Raising a lower bound with dressed operators: 6 electrons in 5 orbitals of the molecule C1=CNC1

The molecule C₃H₅N (SMILES C1=CNC1, with its heavy atoms numbered from the left). Bond lengths in Å: C1–C2 1.34; C1–C4 1.51. We keep 6 electrons in 5 atom-centred combinations of RHF/6-31G* orbitals, and freeze the other 24. They are 1 = sp(C1→C4), 2 = sp(C4→C1), 3 = sp(N), 4 = p(C1), 5 = p(C2).

Let a_p and b_p remove an up and a down electron from orbital p, and E_pq = a_p†a_q + b_p†b_q. Then H = Σ h_pq E_pq + ½ Σ (pq|rs) (E_pq E_rs − δ_qr E_ps) is defined by these rounded integrals, with h_pq = h_qp and (pq|rs) = (qp|rs) = (rs|pq). Any others are set to zero. That can drop small repulsion integrals, apart from their mean field, which we add to h. With that and the rounding, this H is only a model of the active space. Energies are in millihartree.
h11 = −2326, h22 = −2164, h33 = −2235, h44 = −2082, h55 = −1894, h12 = −470, h13 = 16, h14 = −5, h15 = 1, h23 = 31, h24 = −7, h25 = 1, h34 = −15, h35 = −116, h45 = −132
(11|11) = 805, (11|22) = 496, (11|33) = 246, (11|44) = 597, (11|55) = 326, (22|22) = 792, (22|33) = 295, (22|44) = 367, (22|55) = 268, (33|33) = 736, (33|44) = 231, (33|55) = 311, (44|44) = 599, (44|55) = 334, (55|55) = 612
(12|12) = 15, (14|14) = 61, (24|24) = 3, (35|35) = 3, (45|45) = 6
(11|12) = 20, (11|13) = −5, (11|23) = −3, (11|34) = 8, (11|45) = −14, (22|12) = 19, (22|13) = −3, (22|23) = −5, (22|24) = 2, (22|34) = 6, (22|35) = 2, (22|45) = −2, (33|13) = 2, (33|14) = 5, (33|24) = 3, (33|34) = 6, (33|35) = −2, (33|45) = −3, (44|13) = −4, (44|14) = −2, (44|23) = −2, (44|34) = 6, (44|35) = −3, (44|45) = −9, (55|12) = 2, (55|13) = −2, (55|23) = −2, (55|34) = 5, (55|35) = −7, (55|45) = −9
(14|15) = −4, (14|24) = 3, (14|25) = 3

E₀ is the lowest energy of this finite-basis H for 6 electrons with total spin 0. ⟨H⟩ is linear in the moments γ_pq = ⟨E_pq⟩ and Γ(pq|rs) = ⟨E_pq E_rs⟩ − δ_qr γ_ps, the spin-free one- and two-electron reduced density matrices (RDMs). As H is real, we can take the state to be real, with γ_pq = γ_qp and Γ(pq|rs) = Γ(rs|pq) = Γ(qp|sr). Minimizing ⟨H⟩ over all values of the moments that meet a chosen set of necessary conditions is a semidefinite program, and gives a lower bound (the variational 2-RDM method, or bootstrap).

Our operators are the excitations E_pq, the triplet excitations M_pq = √6 b_p†a_q, the singlet pairs S_pq = b_q a_p + b_p a_q, the triplet pairs T_pq = √6 a_q a_p, the hole pairs S† and T†, and c_p = √2 a_p and c†. The square roots only clear fractions. Averaging a state over all directions of its spin leaves γ and Γ unchanged, so we always do so, for trial states too. Then γ and Γ determine the averages of our operators' products, through ⟨a_p†a_q⟩ = γ_pq/2, ⟨a_p†b_r†b_s a_q⟩ = [2Γ(pq|rs) + Γ(ps|rq)]/6 and ⟨a_p†a_r†a_s a_q⟩ = [Γ(pq|rs) − Γ(ps|rq)]/6, and the same with a and b exchanged.

The N-representability conditions that we impose are:
- Sum rules, two for the number of electrons and one for the total spin: Σ γ_pp = 6, Σ_r Γ(pq|rr) = 5γ_pq and Σ_r Γ(pr|rq) = −γ_pq.
- The square O†O has ⟨O†O⟩ ≥ 0 for every real combination O of the operators in a chosen basis, so that their moment matrix ⟨A†B⟩ is positive semidefinite. It has a block for each type of operator, and the constant 1 counts as type E. Complete blocks give the P (S, T), Q (S†, T†) and G (E, M) conditions.

For a cubic operator O, the three-body terms cancel in the anticommutator {O†, O} = O†O + OO†, which we take as its square. So ⟨{O†, O}⟩ ≥ 0 is one more condition on the same moments (Erdahl). Cubic operators in the basis get blocks of their own, with entries ⟨{A†, B}⟩. The blocks Ec and Ma hold the products E_pq c_r (spin 1/2) and M_pq a_r (spin 3/2), and if complete they give the T2 condition. Sc and Ta hold S_pq c_r (spin 1/2) and T_pq a_r (spin 3/2), and give T1. Not all are independent, as S_pq c_r + S_qr c_p + S_rp c_q = 0.

This H is small enough to diagonalize, so we do that first. To make a trial state, we take the main kets of the exact lowest state, and optimize and round their amplitudes. This trial state, which we don't normalize, gives an upper bound. In its kets, pq creates the singlet pair a_p†b_q† + a_q†b_p†, and pp creates a_p†b_p†.
ψ = 500|12 33 45⟩ + 414|11 33 45⟩ + 410|22 33 45⟩ + 368|12 33 44⟩ + 342|22 33 44⟩ + 295|12 33 55⟩ + 286|11 33 44⟩ + 280|11 33 55⟩ + 222|22 33 55⟩ − 142|12 34 55⟩ − 125|22 34 55⟩ + 118|22 35 44⟩ + 117|12 35 44⟩ − 109|11 34 55⟩ + 84|11 35 44⟩ + 26|14 25 33⟩ + 22|22 44 55⟩ + 21|12 44 55⟩ + 14|11 44 55⟩ − 12|33 44 55⟩ − 9|11 22 33⟩ − 8|11 23 45⟩ + 8|13 22 45⟩ − 8|14 23 55⟩ − 7|11 23 55⟩ + 6|13 22 44⟩ + 6|13 22 55⟩ + 6|25 33 44⟩ − 5|11 23 44⟩ + 5|15 33 44⟩ − 5|24 33 55⟩ − 4|11 22 35⟩ + 4|11 25 33⟩ − 4|14 33 55⟩ − 3|15 22 33⟩ + 2|11 24 33⟩
Its energy is U ≈ −8684.478, and its correlation energy, counted from the determinant of its most occupied natural orbitals, is 41. The orbitals hold 0.99, 1.01, 1.91, 1.10 and 0.99 electrons. By the gap we mean U minus the lower bound, and by a gain or loss a rise or fall of the lower bound. We also use E₀ to judge our progress and decide when to stop.

We start with every linear and quadratic operator in the basis. The bound is then −8685.820.

The solver's cost grows with the size of the moment matrix, so here we add dressed operators: fixed combinations of up to 4 terms, each of which takes only one row. To find candidates, we take the matrix that each cubic block would have if it were complete, as 1 − θ times its value at the minimizer plus θ times its value in ψ. We search it for small submatrices with a negative eigenvalue, and round the lowest eigenvectors of the most promising. There are three ways to use each: imposing only its own square, adding it to the basis as one operator, so that it can mix with the others in its block, and adding each of its terms separately. Each way includes the one before. At each step we try each candidate as one operator, and keep the one that gains most. Afterwards we compare the three ways for the winner and a random sample of the others. Choices are made before rounding, and ties or very near ties are broken arbitrarily. Gains, losses and computed bounds follow from the rounded gaps, so a very small gain or loss shows as zero. Moments, matrix entries, weights and other diagnostics are each rounded from unrounded values, so they can disagree in the last digits, or show as zero when small. Numbers are computed in floating point unless they are called proved. Proved bounds are rounded outwards, and the windows between them come from the printed numbers, as do percentages. By the minimizer we mean the optimal moments, taken near their analytic centre if they aren't unique.

The dual solution is a certificate: it writes ⟨H⟩ as the bound plus nonnegative terms, such as weighted squares. A term's slack is its value in ψ, so the slacks add up to the gap and show where the bound, or ψ, falls short. In a tight certificate, an operator's square can therefore have a large weight only if the operator nearly annihilates ψ. A certificate's split into squares isn't unique, so squares that we quote in different places can come from different splits. If a square averages to −v at the minimizer, forcing it up to zero should raise the bound by about kv²/2, where k is its stiffness. A new operator often gains more than that, since it allows other squares too. One extra solve gives the stiffness of every square: 1/k = gᵀ(∇²Φ)⁻¹g, where g is the gradient of that average with respect to the independent moments, and Φ = −μ Σ log det is the interior-point solver's barrier, summed over the blocks and scalar inequalities, at the central path's point with μ = gap/200.

Step 1. The gap is 1.342. We try 12 candidates, and show 5.
Slack in each block or other part of the certificate, leaving out any that rounds to zero: E 0.80, M 0.25, S 0.04, S† 0.10, T† 0.15.
Terms with most slack, taking at most one from each block: the square of E41 − 0.93 E32 + 0.82 E52 − 0.68 E14 + … with weight 25 has 0.51; the square of M22 − 0.5 M21 + 0.39 M12 + 0.36 M35 + … with weight 66 has 0.17.
The minimizer has Γ(25|52) = −0.525 (−0.515 in ψ; coefficient 0 in ⟨H⟩). For A = E52c1, B = E51c2, C = E41c1 and D = E32c2,
⟨{A†, A}⟩ = 2γ55 + Γ(11|22) − Γ(11|55) + 2Γ(25|52) = 0.5081
⟨{A†, B}⟩ = −γ55 + Γ(12|21) − Γ(15|51) − Γ(25|52) = 0.5843, ⟨{B†, B}⟩ = 2γ55 + Γ(11|22) + 2Γ(15|51) − Γ(22|55) = 0.662
⟨{A†, C}⟩ = Γ(14|52) = −0.438, ⟨{B†, C}⟩ = −Γ(12|54) − Γ(14|52) = −0.487, ⟨{C†, C}⟩ = γ44 + Γ(11|11) − Γ(11|44) = 0.45
⟨{A†, D}⟩ = −Γ(12|35) − Γ(15|32) = −0.150, ⟨{B†, D}⟩ = Γ(15|32) = −0.152, ⟨{C†, D}⟩ = 0, ⟨{D†, D}⟩ = γ33 + Γ(22|22) − Γ(22|33) = 0.42
So O = A − 0.7B + 0.26C + 0.1D has ⟨{O†, O}⟩ = −0.010, against 0.0025 in ψ.
θ | O | ⟨{O†, O}⟩ | in ψ | k | kv²/2 | gain from its square | as one operator | as separate terms
0 | E52c1 − 0.7 E51c2 + 0.26 E41c1 + 0.1 E32c2 | −0.010 | 0.0025 | 9500 | 0.48 | 0.350 | 0.350 | 0.371
0.7 | E52c1 − 0.73 E51c2 + 0.2 E41c1 − 0.08 E32c1 | −0.011 | 0.0031 | 7200 | 0.44 | 0.326 | 0.326 | 0.346
0 | E41c2 − 0.9 E42c1 | −0.0078 | 0.0056 | 10000 | 0.30 | 0.213 | 0.213 | 0.218
0 | S14c2 − 0.6 S24c1 + 0.2 S11c5 + 0.1 S13c2 | −0.011 | 0.0023 | 6700 | 0.41 | 0.350 | 0.350 | 0.448
0.7 | S22c1 − 0.04 S44c1 + 0.04 S45c2 − 0.02 S11c3 | −0.0013 | 0.00040 | 59000 | 0.050 | 0.047 | 0.047 | 0.050
We keep S14c2 − 0.6 S24c1 + 0.2 S11c5 + 0.1 S13c2. To see why S14c2 and S24c1 go together, note that S14c2|12 33 45⟩ = S24c1|12 33 45⟩ and S14c2|14 25 33⟩ = −2 S24c1|12 33 45⟩. In ψ, |12 33 45⟩ and |14 25 33⟩ have amplitudes 500 and 26, so they cancel in S14c2 − 0.9 S24c1. Its square averages to 0.0041 in ψ, against 0.52 for S14c2 alone.

Step 2. The gap is 0.992. We try 10 candidates, and show 5.
Slack by part: E 0.43, M 0.08, S 0.05, S† 0.10, T† 0.18, Sc 0.15.
Terms with most slack: the square of E32 + 0.93 E31 − 0.71 E22 + 0.74 + … with weight 20 has 0.16; the square of S14c2 − 0.6 S24c1 + 0.2 S11c5 + 0.1 S13c2 with weight 69 has 0.16; the square of T12† − 0.78 T45† − 0.46 T35† − 0.13 T34† + … with weight 23 has 0.13.
The minimizer has Γ(14|25) = 0.019 (0.007 in ψ; coefficient 6 in ⟨H⟩, counting every term with this moment). For A = S11c2, B = S45c1 and C = S12c3,
⟨{A†, A}⟩ = 8 − 8γ11 − 4γ22 + 4Γ(11|11) + 4Γ(11|22) = 0.0016
⟨{A†, B}⟩ = −2Γ(14|25) − 2Γ(15|24) = −0.075, ⟨{B†, B}⟩ = 4 − 2γ11 − 2γ44 − 2γ55 + Γ(11|44) + Γ(11|55) + 2Γ(44|55) + 2Γ(45|54) = 2.56
⟨{A†, C}⟩ = 2γ13 − 2Γ(11|13) + 2Γ(12|23) = −0.054, ⟨{B†, C}⟩ = −Γ(24|35) − Γ(25|34) = 0.00, ⟨{C†, C}⟩ = 4 − 2γ11 − 2γ22 − 2γ33 + 2Γ(11|22) + Γ(11|33) + 2Γ(12|21) + Γ(22|33) = 2.32
So O = A + 0.03B + 0.02C has ⟨{O†, O}⟩ = −0.0018, against 0.0013 in ψ.
θ | O | ⟨{O†, O}⟩ | in ψ | k | kv²/2 | gain from its square | as one operator | as separate terms
0 | E52c1 − 0.9 E51c2 − 0.07 E14c1 − 0.03 E11c4 | −0.0052 | 0.0069 | 7100 | 0.10 | 0.084 | 0.084 | 0.093
0.7 | M41a2 + 0.04 M11a5 + 0.02 M21a4 + 0.02 M42a3 | −0.0022 | 0.00054 | 83000 | 0.20 | 0.160 | 0.160 | 0.170
0 | M51a2 − 0.57 M22a4 − 0.52 M11a4 + 0.02 M42a4 | −0.0033 | 0.0022 | 24000 | 0.13 | 0.141 | 0.141 | 0.149
0 | S22c1 − 0.3 S25c4 − 0.2 S44c1 + 0.1 S23c4 | −0.0034 | 0.0028 | 12000 | 0.069 | 0.045 | 0.045 | 0.128
0 | S11c2 + 0.03 S45c1 + 0.02 S12c3 | −0.0018 | 0.0013 | 41000 | 0.066 | 0.077 | 0.077 | 0.092
We keep M41a2 + 0.04 M11a5 + 0.02 M21a4 + 0.02 M42a3.

Step 3. The gap is 0.832. We try 9 candidates, and show 5.
The minimizer has Γ(12|32) = −0.013 (−0.008 in ψ; coefficient 0 in ⟨H⟩). For A = M11a2, B = M42a4, C = M51a4 and D = M21a3,
⟨{A†, A}⟩ = 3γ11 − 3Γ(11|11) − Γ(11|22) − 2Γ(12|21) = 0.00197
⟨{A†, B}⟩ = Γ(11|44) + 2Γ(14|41) = −0.0554, ⟨{B†, B}⟩ = 3γ44 − Γ(22|44) − 2Γ(24|42) − 3Γ(44|44) = 1.96
⟨{A†, C}⟩ = −Γ(12|45) − 2Γ(15|42) = 0.0269, ⟨{B†, C}⟩ = −2Γ(12|45) − Γ(15|42) = −1.23, ⟨{C†, C}⟩ = 3γ55 + Γ(11|44) − 2Γ(11|55) − Γ(14|41) − Γ(15|51) − 2Γ(44|55) − Γ(45|54) = 0.92
⟨{A†, D}⟩ = −3Γ(12|32) = 0.039, ⟨{B†, D}⟩ = 0, ⟨{C†, D}⟩ = −Γ(23|45) − 2Γ(25|43) = 0.01, ⟨{D†, D}⟩ = 3γ22 − 2Γ(11|22) + Γ(11|33) − Γ(12|21) − Γ(13|31) − 2Γ(22|33) − Γ(23|32) = 1.26
So O = A + 0.06B + 0.05C − 0.03D has ⟨{O†, O}⟩ = −0.0012, against 0.0013 in ψ.
θ | O | ⟨{O†, O}⟩ | in ψ | k | kv²/2 | gain from its square | as one operator | as separate terms
0 | M11a2 + 0.06 M42a4 + 0.05 M51a4 − 0.03 M21a3 | −0.0012 | 0.0013 | 73000 | 0.053 | 0.050 | 0.053 | 0.119
0 | S22c1 + 0.06 S45c2 − 0.06 S55c1 − 0.03 S11c3 | −0.00068 | 0.00077 | 37000 | 0.009 | 0.007 | 0.007 | 0.085
0 | S14c2 − 0.8 S24c1 + 0.06 S22c5 + 0.04 S44c1 | −0.0031 | 0.0028 | 20000 | 0.10 | 0.087 | 0.194 | 0.201
0 | S14c2 − 0.9 S24c1 + 0.04 S44c1 | −0.0021 | 0.0045 | 12000 | 0.026 | 0.028 | 0.175 | 0.192
0 | S25c1 − 0.9 S15c2 + 0.06 S14c5 − 0.05 S14c3 | −0.0021 | 0.0048 | 7800 | 0.017 | 0.021 | 0.030 | 0.088
We keep S14c2 − 0.8 S24c1 + 0.06 S22c5 + 0.04 S44c1.

Step 4. The gap is 0.638. We try 6 candidates, and show 4.
Terms with most slack: the square of S14c2 − 0.71 S24c1 + 0.09 S11c5 + 0.04 S13c2 + … with weight 90 has 0.10; the square of E44 + 0.56 E11 − 0.51 E45 − 1.07 + … with weight 121 has 0.10.
The minimizer has Γ(14|14) = −0.0082 (−0.0056 in ψ; coefficient 61 in ⟨H⟩). For A = M41a2, B = M21a4, C = M12a4 and D = M52a4,
⟨{A†, A}⟩ = 3γ44 + Γ(11|22) − 2Γ(11|44) − Γ(12|21) − Γ(14|41) − 2Γ(22|44) − Γ(24|42) = 0.0014
⟨{A†, B}⟩ = −3Γ(24|24) = 0.0165, ⟨{B†, B}⟩ = 3γ22 − 2Γ(11|22) + Γ(11|44) − Γ(12|21) − Γ(14|41) − 2Γ(22|44) − Γ(24|42) = 1.160
⟨{A†, C}⟩ = 3Γ(14|14) = −0.0247, ⟨{B†, C}⟩ = −3Γ(12|12) = −1.244, ⟨{C†, C}⟩ = 3γ11 − 2Γ(11|22) − 2Γ(11|44) − Γ(12|21) − Γ(14|41) + Γ(22|44) − Γ(24|42) = 1.353
⟨{A†, D}⟩ = 3Γ(14|54) = −0.033, ⟨{B†, D}⟩ = −3Γ(12|52) = −0.016, ⟨{C†, D}⟩ = 3γ15 − Γ(12|25) − Γ(14|45) − 2Γ(15|22) − 2Γ(15|44) = −0.007, ⟨{D†, D}⟩ = 3γ55 + Γ(22|44) − 2Γ(22|55) − Γ(24|42) − Γ(25|52) − 2Γ(44|55) − Γ(45|54) = 1.09
So O = A + 0.34B + 0.33C + 0.04D has ⟨{O†, O}⟩ = −0.0029, against 0.0017 in ψ.
θ | O | ⟨{O†, O}⟩ | in ψ | k | kv²/2 | gain from its square | as one operator | as separate terms
0 | M41a2 + 0.02 M11a5 − 0.02 M51a3 + 0.02 M52a4 | −0.00074 | 0.00056 | 170000 | 0.047 | 0.040 | 0.076 | 0.094
0 | M41a2 + 0.34 M21a4 + 0.33 M12a4 + 0.04 M52a4 | −0.0029 | 0.0017 | 7700 | 0.032 | 0.017 | 0.039 | 0.098
0 | M41a2 + 0.36 M21a4 + 0.35 M12a4 − 0.03 M42a5 | −0.0024 | 0.0017 | 6700 | 0.019 | 0.012 | 0.029 | 0.067
0 | S11c2 + 0.9 S22c1 + 0.1 S44c2 − 0.1 S55c2 | −0.0021 | 0.0041 | 3600 | 0.008 | 0.007 | 0.009 | 0.063
We keep M41a2 + 0.02 M11a5 − 0.02 M51a3 + 0.02 M52a4.

Step 5. The gap is 0.562. We try 7 candidates, and show 6.
Slack by part: E 0.20, M 0.06, S 0.04, S† 0.08, T† 0.02, Ma 0.06, Sc 0.10.
The minimizer has Γ(22|44) = 1.143 (1.139 in ψ) and Γ(14|14) = −0.0078 (−0.0056 in ψ; coefficient 61 in ⟨H⟩). For A = M41a2, B = M21a4, C = M12a4 and D = M42a3,
⟨{A†, A}⟩ = 3γ44 + Γ(11|22) − 2Γ(11|44) − Γ(12|21) − Γ(14|41) − 2Γ(22|44) − Γ(24|42) = 0.0013
⟨{A†, B}⟩ = −3Γ(24|24) = 0.0138, ⟨{B†, B}⟩ = 3γ22 − 2Γ(11|22) + Γ(11|44) − Γ(12|21) − Γ(14|41) − 2Γ(22|44) − Γ(24|42) = 1.161
⟨{A†, C}⟩ = 3Γ(14|14) = −0.0233, ⟨{B†, C}⟩ = −3Γ(12|12) = −1.245, ⟨{C†, C}⟩ = 3γ11 − 2Γ(11|22) − 2Γ(11|44) − Γ(12|21) − Γ(14|41) + Γ(22|44) − Γ(24|42) = 1.354
⟨{A†, D}⟩ = Γ(12|23) − Γ(13|22) + 2Γ(13|44) + Γ(14|43) = −0.034, ⟨{B†, D}⟩ = 0, ⟨{C†, D}⟩ = −3Γ(14|34) = 0.00, ⟨{D†, D}⟩ = 3γ44 + Γ(22|33) − 2Γ(22|44) − Γ(23|32) − Γ(24|42) − 2Γ(33|44) − Γ(34|43) = 1.25
So O = A + 0.36B + 0.34C + 0.03D has ⟨{O†, O}⟩ = −0.0033, against 0.0012 in ψ.
θ | O | ⟨{O†, O}⟩ | in ψ | k | kv²/2 | gain from its square | as one operator | as separate terms
0 | E52c1 − 0.8 E51c2 + 0.19 E42c2 − 0.07 E32c1 | −0.00085 | 0.0033 | 4100 | 0.001 | 0.001 | 0.001 | 0.002
0 | M41a2 + 0.36 M21a4 + 0.34 M12a4 + 0.03 M42a3 | −0.0033 | 0.0012 | 8000 | 0.044 | 0.022 | 0.042 | 0.051
0 | M41a2 + 0.4 M12a4 + 0.4 M21a4 | −0.0023 | 0.0023 | 6400 | 0.017 | 0.011 | 0.035 | 0.040
0 | M41a2 + 0.46 M12a4 + 0.44 M21a4 + 0.04 M22a5 | −0.0034 | 0.0023 | 4000 | 0.023 | 0.015 | 0.040 | 0.053
0 | M51a2 − 0.3 M12a5 − 0.3 M21a5 − 0.03 M41a3 | −0.0021 | 0.0015 | 6800 | 0.015 | 0.010 | 0.010 | 0.032
0 | M51a2 − 0.3 M12a5 − 0.3 M21a5 + 0.3 M34a5 | −0.0016 | 0.0016 | 6000 | 0.008 | 0.006 | 0.007 | 0.022
We keep M41a2 + 0.36 M21a4 + 0.34 M12a4 + 0.03 M42a3. Note that M21a4|11 33 45⟩ = −M12a4|22 33 45⟩. These kets have amplitudes 414 and 410 in ψ, so they cancel in M21a4 + M12a4. Its square averages to 0.023 in ψ, against 1.2 for M21a4 alone.

Step 6. The gap is 0.520. We try 5 candidates.
The minimizer has Γ(15|51) = −0.4737 (−0.4705 in ψ; coefficient 0 in ⟨H⟩). For A = E52c1, B = E51c2, C = E42c2 and D = E32c1,
⟨{A†, A}⟩ = 2γ55 + Γ(11|22) − Γ(11|55) + 2Γ(25|52) = 0.52873
⟨{A†, B}⟩ = −γ55 + Γ(12|21) − Γ(15|51) − Γ(25|52) = 0.57843, ⟨{B†, B}⟩ = 2γ55 + Γ(11|22) + 2Γ(15|51) − Γ(22|55) = 0.6349
⟨{A†, C}⟩ = −Γ(12|45) − Γ(15|42) = −0.4006, ⟨{B†, C}⟩ = Γ(15|42) = −0.4289, ⟨{C†, C}⟩ = γ44 + Γ(22|22) − Γ(22|44) = 0.388
⟨{A†, D}⟩ = 2γ35 − Γ(11|35) + 2Γ(23|52) = 0.0185, ⟨{B†, D}⟩ = −γ35 − Γ(13|51) − Γ(23|52) = −0.0002, ⟨{C†, D}⟩ = −Γ(12|43) − Γ(13|42) = 0.115, ⟨{D†, D}⟩ = 2γ33 + Γ(11|22) − Γ(11|33) + 2Γ(23|32) = 0.58
So O = A − 0.8B + 0.18C − 0.07D has ⟨{O†, O}⟩ = −0.0012, against 0.0031 in ψ.
θ | O | ⟨{O†, O}⟩ | in ψ | k | kv²/2 | gain from its square | as one operator | as separate terms
0 | E52c1 − 0.8 E51c2 + 0.18 E42c2 − 0.07 E32c1 | −0.0012 | 0.0031 | 4000 | 0.003 | 0.003 | 0.003 | 0.003
0 | M41a2 − 0.6 M51a2 + 0.04 M42a3 + 0.02 M11a5 | −0.00068 | 0.00076 | 13000 | 0.003 | 0.003 | 0.011 | 0.015
0 | M34a5 − 0.16 M12a5 − 0.16 M21a5 − 0.15 M44a5 | −0.00047 | 0.0017 | 10000 | 0.001 | 0.001 | 0.007 | 0.009
0 | M11a2 + 0.15 M51a4 + 0.13 M42a4 − 0.04 M31a4 | −0.00020 | 0.0013 | 27000 | 0.001 | 0.000 | 0.020 | 0.028
0 | S15c2 − S25c1 − 0.5 S11c4 + 0.5 S22c4 | −0.0031 | 0.0041 | 1000 | 0.005 | 0.004 | 0.004 | 0.023
We keep M11a2 + 0.15 M51a4 + 0.13 M42a4 − 0.04 M31a4.

Step 7. The gap is 0.500. We try 7 candidates, and show 5.
For A = S55c4, B = S44c5 and C = S35c4,
⟨{A†, A}⟩ = 8 − 4γ44 − 8γ55 + 4Γ(44|55) + 4Γ(55|55) = 0.2051
⟨{A†, B}⟩ = 4γ45 − 4Γ(44|45) − 4Γ(45|55) = −0.17392, ⟨{B†, B}⟩ = 8 − 8γ44 − 4γ55 + 4Γ(44|44) + 4Γ(44|55) = 0.1543
⟨{A†, C}⟩ = −4γ35 + 2Γ(35|44) + 4Γ(35|55) = 0.3785, ⟨{B†, C}⟩ = 2γ34 − 2Γ(34|44) − 2Γ(34|55) − 2Γ(35|54) = −0.2878, ⟨{C†, C}⟩ = 4 − 2γ33 − 2γ44 − 2γ55 + Γ(33|44) + 2Γ(33|55) + 2Γ(35|53) + Γ(44|55) = 0.821
So O = A + 0.8B − 0.19C has ⟨{O†, O}⟩ = −0.0011, against 0.0020 in ψ.
θ | O | ⟨{O†, O}⟩ | in ψ | k | kv²/2 | gain from its square | as one operator | as separate terms
0 | M51a2 + 0.05 M11a4 + 0.04 M21a5 + 0.03 M52a3 | −0.00080 | 0.00069 | 41000 | 0.013 | 0.014 | 0.018 | 0.061
0 | M34a5 − 0.78 M54a5 − 0.31 M53a4 − 0.04 M22a4 | −0.00012 | 0.0029 | 6200 | <0.001 | 0.000 | 0.004 | 0.014
0 | S11c2 − 0.05 S23c1 − 0.02 S34c1 + 0.01 S45c1 | −0.00047 | 0.00092 | 48000 | 0.005 | 0.005 | 0.039 | 0.090
0 | S55c4 + 0.8 S44c5 − 0.19 S35c4 | −0.0011 | 0.0020 | 2300 | 0.001 | 0.001 | 0.007 | 0.009
0 | S55c4 + 0.27 S45c3 − 0.26 S35c4 − 0.19 S55c3 | −0.00028 | 0.0014 | 14000 | 0.001 | 0.000 | 0.004 | 0.006
We keep S11c2 − 0.05 S23c1 − 0.02 S34c1 + 0.01 S45c1. Note that S11c2|11 23 45⟩ = −2 S23c1|12 33 45⟩. These kets have amplitudes −8 and 500 in ψ, so they cancel in S11c2 − 0.032 S23c1. Its square averages to 0.0010 in ψ, against 0.0016 for S11c2 alone.

Step 8. The gap is 0.461. We try 7 candidates, and show 5.
The off-diagonal moments that lower the minimizer's energy most, relative to ψ, are γ23 = −0.025 (−0.018 in ψ; coefficient 62 in ⟨H⟩), γ35 = 0.2983 (0.2966 in ψ; coefficient −232 in ⟨H⟩) and Γ(14|33) = −0.030 (−0.019 in ψ; coefficient 10 in ⟨H⟩).
For A = S55c4, B = S44c5 and C = S35c4,
⟨{A†, A}⟩ = 8 − 4γ44 − 8γ55 + 4Γ(44|55) + 4Γ(55|55) = 0.2050
⟨{A†, B}⟩ = 4γ45 − 4Γ(44|45) − 4Γ(45|55) = −0.17378, ⟨{B†, B}⟩ = 8 − 8γ44 − 4γ55 + 4Γ(44|44) + 4Γ(44|55) = 0.1542
⟨{A†, C}⟩ = −4γ35 + 2Γ(35|44) + 4Γ(35|55) = 0.3784, ⟨{B†, C}⟩ = 2γ34 − 2Γ(34|44) − 2Γ(34|55) − 2Γ(35|54) = −0.2876, ⟨{C†, C}⟩ = 4 − 2γ33 − 2γ44 − 2γ55 + Γ(33|44) + 2Γ(33|55) + 2Γ(35|53) + Γ(44|55) = 0.821
So O = A + 0.8B − 0.19C has ⟨{O†, O}⟩ = −0.0011, against 0.0020 in ψ.
θ | O | ⟨{O†, O}⟩ | in ψ | k | kv²/2 | gain from its square | as one operator | as separate terms
0 | S55c4 + 0.8 S44c5 − 0.19 S35c4 | −0.0011 | 0.0020 | 2000 | 0.001 | 0.001 | 0.008 | 0.009
0 | S11c2 + 0.7 S22c1 − 0.03 S34c1 − 0.02 S22c4 | −0.0011 | 0.0018 | 4400 | 0.003 | 0.002 | 0.007 | 0.059
0 | S55c4 + 0.8 S44c5 − 0.2 S35c4 − 0.04 S15c2 | −0.0017 | 0.0018 | 2000 | 0.003 | 0.003 | 0.005 | 0.018
0 | S44c5 + 0.34 S55c4 − 0.2 S44c3 − 0.04 S14c2 | −0.00083 | 0.0018 | 6800 | 0.002 | 0.002 | 0.007 | 0.009
0 | S11c2 + 0.9 S22c1 + 0.03 S13c4 + 0.03 S14c3 | −0.00058 | 0.0024 | 2300 | <0.001 | 0.000 | 0.002 | 0.067
We keep S55c4 + 0.8 S44c5 − 0.19 S35c4.

Step 9. The gap is 0.453. We try 7 candidates, and show 4.
Terms with most slack: the square of E44 − 0.64 E55 − 0.62 E45 − 1.37 + … with weight 94 has 0.10; the square of S14c2 − 0.69 S24c1 + 0.35 S11c2 + 0.11 S11c5 + … with weight 77 has 0.08; the square of M41a2 + 0.25 M11a2 + 0.04 M51a4 + 0.04 M21a4 + … with weight 138 has 0.025.
For A = S11c2, B = S22c1, C = S15c2 and D = S11c5,
⟨{A†, A}⟩ = 8 − 8γ11 − 4γ22 + 4Γ(11|11) + 4Γ(11|22) = 0.0022
⟨{A†, B}⟩ = 4γ12 − 4Γ(11|12) − 4Γ(12|22) = −0.00214, ⟨{B†, B}⟩ = 8 − 4γ11 − 8γ22 + 4Γ(11|22) + 4Γ(22|22) = 0.0021
⟨{A†, C}⟩ = −4γ15 + 4Γ(11|15) + 2Γ(15|22) = −0.014, ⟨{B†, C}⟩ = 2γ25 − 2Γ(11|25) − 2Γ(12|51) − 2Γ(22|25) = −0.008, ⟨{C†, C}⟩ = 4 − 2γ11 − 2γ22 − 2γ55 + Γ(11|22) + 2Γ(11|55) + 2Γ(15|51) + Γ(22|55) = 0.65
⟨{A†, D}⟩ = −4γ25 + 4Γ(11|25) = −0.018, ⟨{B†, D}⟩ = −4Γ(12|52) = −0.016, ⟨{C†, D}⟩ = 2γ12 − 2Γ(11|12) + 2Γ(15|52) = 0.02, ⟨{D†, D}⟩ = 8 − 8γ11 − 4γ55 + 4Γ(11|11) + 4Γ(11|55) = 1.77
So O = A + B + 0.03C + 0.02D has ⟨{O†, O}⟩ = −0.0013, against 0.0018 in ψ.
θ | O | ⟨{O†, O}⟩ | in ψ | k | kv²/2 | gain from its square | as one operator | as separate terms
0 | S11c2 + S22c1 + 0.06 S44c2 − 0.05 S55c2 | −0.0015 | 0.0020 | 3100 | 0.003 | 0.003 | 0.007 | 0.041
0 | S11c2 + S22c1 + 0.03 S15c2 + 0.02 S11c5 | −0.0013 | 0.0018 | 3300 | 0.003 | 0.003 | 0.014 | 0.035
0 | S11c2 + S22c1 + 0.03 S15c2 | −0.00082 | 0.0019 | 2900 | 0.001 | 0.001 | 0.009 | 0.029
0 | S11c2 + S22c1 + 0.02 S11c5 | −0.00070 | 0.0021 | 3200 | 0.001 | 0.001 | 0.013 | 0.024
We keep S11c2 + S22c1 + 0.03 S15c2 + 0.02 S11c5.

Step 10. The gap is 0.439. We try 3 candidates.
θ | O | ⟨{O†, O}⟩ | in ψ | k | kv²/2 | gain from its square | as one operator | as separate terms
0 | M51a2 + 0.04 M11a4 + 0.03 M21a5 + 0.02 M52a3 | −0.00027 | 0.00035 | 57000 | 0.002 | 0.003 | 0.010 | 0.040
0 | S22c1 + 0.055 S45c2 − 0.054 S55c1 − 0.03 S11c3 | −0.000064 | 0.00070 | 33000 | <0.001 | 0.000 | 0.014 | 0.025
0 | S55c4 + 0.74 S44c5 − 0.2 S35c4 − 0.04 S25c1 | −0.00064 | 0.0014 | 18000 | 0.004 | 0.003 | 0.007 | 0.009
We keep S22c1 + 0.055 S45c2 − 0.054 S55c1 − 0.03 S11c3.

Step 11. The gap is 0.425. We try 1 candidate.
θ | O | ⟨{O†, O}⟩ | in ψ | k | kv²/2 | gain from its square | as one operator | as separate terms
0 | M51a2 − 0.5 M41a2 + 0.03 M52a3 + 0.02 M11a4 | −0.00020 | 0.00069 | 40000 | 0.001 | 0.001 | 0.015 | 0.027
We keep M51a2 − 0.5 M41a2 + 0.03 M52a3 + 0.02 M11a4. Note that M51a2|11 23 45⟩ = M52a3|12 33 45⟩. These kets have amplitudes −8 and 500 in ψ, so they cancel in M51a2 + 0.016 M52a3. Its square averages to 0.00074 in ψ, against 0.0012 for M51a2 alone.

Step 12. The gap is 0.410. We try 3 candidates.
θ | O | ⟨{O†, O}⟩ | in ψ | k | kv²/2 | gain from its square | as one operator | as separate terms
0 | M51a2 + 0.2 M21a2 + 0.02 M52a3 + 0.014 M11a4 | −0.00015 | 0.00050 | 27000 | <0.001 | 0.001 | 0.001 | 0.014
0 | M51a2 + 0.7 M21a2 − 0.1 M42a5 + 0.08 M41a4 | −0.00054 | 0.0013 | 3100 | <0.001 | 0.001 | 0.012 | 0.018
0 | S11c2 − 0.1 S13c2 − 0.04 S22c3 − 0.023 S34c1 | −0.000089 | 0.0011 | 41000 | <0.001 | 0.001 | 0.014 | 0.044
We keep S11c2 − 0.1 S13c2 − 0.04 S22c3 − 0.023 S34c1.

Step 13. The gap is 0.396. We try 2 candidates.
Slack by part: E 0.175, M 0.036, S 0.011, S† 0.033, T† 0.013, Ma 0.034, Sc 0.094.
θ | O | ⟨{O†, O}⟩ | in ψ | k | kv²/2 | gain from its square | as one operator | as separate terms
0 | M51a2 + 0.7 M21a2 − 0.1 M42a5 + 0.08 M41a4 | −0.00041 | 0.0013 | 3100 | <0.001 | 0.000 | 0.012 | 0.015
0 | M51a2 − 0.3 M31a2 + 0.02 M11a4 + 0.02 M52a3 | −0.00014 | 0.00032 | 63000 | 0.001 | 0.001 | 0.001 | 0.009
We keep M51a2 + 0.7 M21a2 − 0.1 M42a5 + 0.08 M41a4.

Step 14. The gap is 0.384. We try 1 candidate.
θ | O | ⟨{O†, O}⟩ | in ψ | k | kv²/2 | gain from its square | as one operator | as separate terms
0 | M51a2 + 0.04 M11a4 + 0.03 M21a5 + 0.02 M52a3 | −0.00020 | 0.00035 | 82000 | 0.002 | 0.003 | 0.012 | 0.020
We keep M51a2 + 0.04 M11a4 + 0.03 M21a5 + 0.02 M52a3.

Step 15. The gap is 0.372. We try 1 candidate.
θ | O | ⟨{O†, O}⟩ | in ψ | k | kv²/2 | gain from its square | as one operator | as separate terms
0 | M51a2 − 0.3 M31a2 + 0.02 M11a4 + 0.02 M52a3 | −0.000061 | 0.00032 | 91000 | <0.001 | 0.000 | 0.005 | 0.020
We keep M51a2 − 0.3 M31a2 + 0.02 M11a4 + 0.02 M52a3.

With 15 dressed operators, the bound is −8684.845 and the gap is 0.367. We stop here, because our limited search finds no candidate that gains much, though a wider one might. The operators' squares alone would leave a gap of 0.660, and their separate terms (38 operators) would leave 0.268.
For comparison, a greedy search with up to 15 plain operators picks these, with the gap after each: S12c4 and S14c2 → 1.101; S11c5 → 1.013; S13c2 → 0.894; S34c2 → 0.758; S44c3 and S44c5 → 0.655; S25c4 → 0.587; S22c5 → 0.516; S55c4 → 0.462; S35c4 and S55c3 → 0.368; S33c4 → 0.346; S22c1 → 0.329; S11c2 → 0.311.

Completing every cubic block would leave a gap of 0.035.

The sum-of-squares certificate for the conditions that we chose, rounded to rational numbers and verified in exact arithmetic, proves E₀ ≥ −8684.846. These are some of its main squares:
weight | operator | slack
237 | E11 + 0.66 E21 − 0.65 E12 − 0.92 + … | 0.063
91 | S12† + 0.59 S22† + 0.59 S11† + 0.1 S44† + … | 0.008
54 | E55 − 0.91 E44 + 0.72 E45 − 0.58 E54 + … | 0.060
27 | S45† + 0.89 S44† + 0.61 S55† + 0.15 S15† + … | 0.009
20 | S12 − 0.65 S11 − 0.54 S22 − 0.31 S44 + … | 0.010
15 | M11 − 0.92 M12 + 0.92 M21 − 0.54 M22 + … | 0.007
The operator E11 − E12 takes an electron from the antibonding combination of sp(C1→C4) and sp(C4→C1), φ1 − φ2 (where φ_p is orbital p), which holds only 0.016 electrons. So its square averages to only 0.048 in ψ, against 1.4 for E11 alone.

With the trial state, we have proved −8684.846 ≤ E₀ ≤ −8684.478, a window of 0.368, or 0.90% of ψ's correlation energy. Our earlier diagonalization gave E₀ ≈ −8684.504, so the lower bound is off by 0.342 and the upper by 0.026.